The form factor and inner probability of a muon around an exponentially smeared nucleus, for l = 1

One particle moves in the 3D continuum with H = −½∇² + V, where V = −1/r + (1/r + 1) exp(−2r). Its lowest state with angular momentum l = 1 is ψ, with energy E₀. Enclose the form factor F = ⟨sin(qr)/(qr)⟩ at q = 1/4 and the inner probability P that r < 3, using trial functions that are r exp(−κr) times a polynomial of n terms. Bounds are rounded outwards. Widths are taken from the printed bounds; other table entries, intermediate steps and diagnostics use unrounded values.

The bound τ is rounded up, except where it multiplies another number. The table's energies E are rounded up too.

The exponential terms are positive, so V ≥ −1/r, and the second l = 1 level is at least that Coulomb problem's, β = −1/18.

Take the radial trial function φ = (1 + r/2)g, with g = r exp(−3r/5). Averages over the density g²r² are [rᵏ exp(−μr)] = (324/3125)(k + 4)!/(6/5 + μ)^(k + 5). Hφ = hg, with h = −4/(5r) + 11/50 − 9r/100 + (1/r + 3/2 + r/2) exp(−2r). The squared norm is 1 + 25/6 + 125/24 = 83/8, while [(1 + r/2)h] ≈ −6/25 − 9/50 + 1/12 − 15/16 + 243/40960 + 243/16384 + 0.01448393 + 0.005431473 ≈ −1.23349 and [h²] ≈ 0.147969. So E ≈ −0.11889, which before rounding leaves the variance σ² ≈ 0.00012716. By Temple and Eckart, φ's angle to ψ has tan θ ≤ τ = σ/(β − E) = 0.011277/0.063335 ≈ 0.179.

Expanding ⟨ψ|A|φ⟩ about either state shows that their means differ by at most τ(Δ + Δ_ψ), where Δ and Δ_ψ are the standard deviations of A in φ and ψ. For A = sin(r/4)/(r/4), φ has ⟨A⟩ ≈ 0.7080 and ⟨A²⟩ ≈ 0.54129, so Δ = 0.2002. The gap limits ψ's spread: Aψ's excited part has the energy ½⟨A′²⟩, so Δ_ψ² ≤ ⟨A′²⟩/(2(β − E)) ≤ 0.3513², as |A′| ≤ 1/8. So ⟨A⟩ ≤ 0.7080 + 0.1780×(0.2002 + 0.3513) ≈ 0.8062, and likewise ⟨A⟩ ≥ 0.609.

In φ, P = 1 − (13249/415) exp(−18/5) ≈ 0.1277 = sin²(0.3654). A projector's angle changes by at most θ ≤ 0.1763, so P lies in [0.035, 0.266].

Each row takes the round κ with the least τ, in a range set by a numerical estimate of ⟨r⟩, with round coefficients up to n = 2 and Ritz vectors beyond, all evaluated in exact rationals. The times leave out the search:
n | κ | ms | E | σ | τ | F in φ | in ψ | P in φ | in ψ
1 | 2/5 | 0.6 | −0.116763 | 0.0209 | 0.341 | 0.6216 | [0.411, 0.832] | 0.09587 | [0.000, 0.360]
2 | 3/5 | 1 | −0.118890 | 0.0113 | 0.179 | 0.7080 | [0.609, 0.807] | 0.1277 | [0.035, 0.266]
3 | no smaller τ found | – | – | – | – | – | – | – | –
4 | 2/3 | 4 | −0.119236 | 0.00200 | 0.0315 | 0.7073 | [0.689, 0.725] | 0.1433 | [0.122, 0.167]
6 | 2/3 | 6 | −0.119238 | 0.000792 | 0.0125 | 0.7072 | [0.700, 0.715] | 0.1434 | [0.134, 0.153]
8 | no smaller τ found | – | – | – | – | – | – | – | –
12 | 4/5 | 19 | −0.119238 | 8.38×10⁻⁵ | 0.00132 | 0.7072 | [0.7064, 0.7080] | 0.1434 | [0.1425, 0.1444]

The last intervals are 0.23% and 1.3% of their middles wide. Finite differences (uncertified) give F = 0.7072 and P = 0.1434, and the rest of the spectrum from −0.0537, so β keeps 97% of the gap. The worked φ's true tan θ is 0.039, against 0.18. For F, the true Δ_ψ is 0.211, against the last row's bound of 0.351.